The saturation field of a spin-(½, 1) Heisenberg strip with two sites, one triangle and two pentagons per cell

Each cell n ∈ ℤ has spins aₙ and bₙ of lengths ½ and 1 (ħ = 1), and

H = H₀ − h Sᶻ_total, with H₀ = Σₙ [aₙ·bₙ + aₙ·bₙ₊₁ + aₙ·aₙ₊₂ + bₙ·aₙ₊₂].

Bracket h_sat, the least h at which the polarized state is a ground state.

Upper bounds are rounded up.

The polarized state has ⟨H₀⟩ = 3 × 1/2 + 1/4 = 1.75 per cell. A magnon (one spin lowered by a step) of momentum k costs an eigenvalue of h + T, where the Hermitian matrix T has

T_aa = −4 + cos 2k, T_bb = −1.5, T_ab = 0.5√2 (1 + e^(ik) + e^(−2ik)).

With u = cos k, det(h + T) = h² + 2u²h − 6.5h − 4u³ − 5u² + 2u + 7. This is h(h − 4.5) at k = 0 and h² − 4.5h + 4 at k = π. Over all k, the largest root in h occurs at k ≈ 0.551π. Below it a magnon lowers the energy, so h_sat ≥ h₁ ≈ 5.181027.

For each spin let ν = s − Sᶻ and β = S⁺/√(2s). Then, summing the quadratic form over sites, H = const + β†(h + T)β + V, with

V = Σₙ [ν(aₙ)ν(bₙ) + ν(aₙ)ν(bₙ₊₁) + ν(aₙ)ν(aₙ₊₂) + ν(bₙ)ν(aₙ₊₂) + (h − 1.5) ν(bₙ)(ν(bₙ) − 1)/2].

Every part is nonnegative at h₁, so h_sat = h₁ exactly.

For comparison, H is the sum of the translates of

K = (1/2) (a₁·b₁ + a₂·b₂) + a₁·b₂ + a₁·a₃ + b₁·a₃ − h[(1/3) (aᶻ₁ + aᶻ₂ + aᶻ₃) + (1/2) (bᶻ₁ + bᶻ₂)],

whose polarized state lies below all its states with 1, 2, 3 and 4 magnons beyond h ≈ 7.3241, 4.885, 3.801 and 2.476 respectively (no larger number needs more than the highest of these), so h_sat ≤ 7.325. Adding to K the best terms that cancel between translates gives 5.18103.

With coupling g on bₙ·aₙ₊₂, the cluster a₁…a₄ confirms each h₁ as h_sat to 0.00001:

g | h₁ | reached at
−1 | 3.8669 | k ≈ 0.436π
0.25 | 4.4834 | k ≈ 0.494π
0.5 | 4.6850 | k ≈ 0.513π
1.5 | 5.7715 | k ≈ 0.578π
2 | 6.4184 | k ≈ 0.596π
3 | 7.7975 | k ≈ 0.617π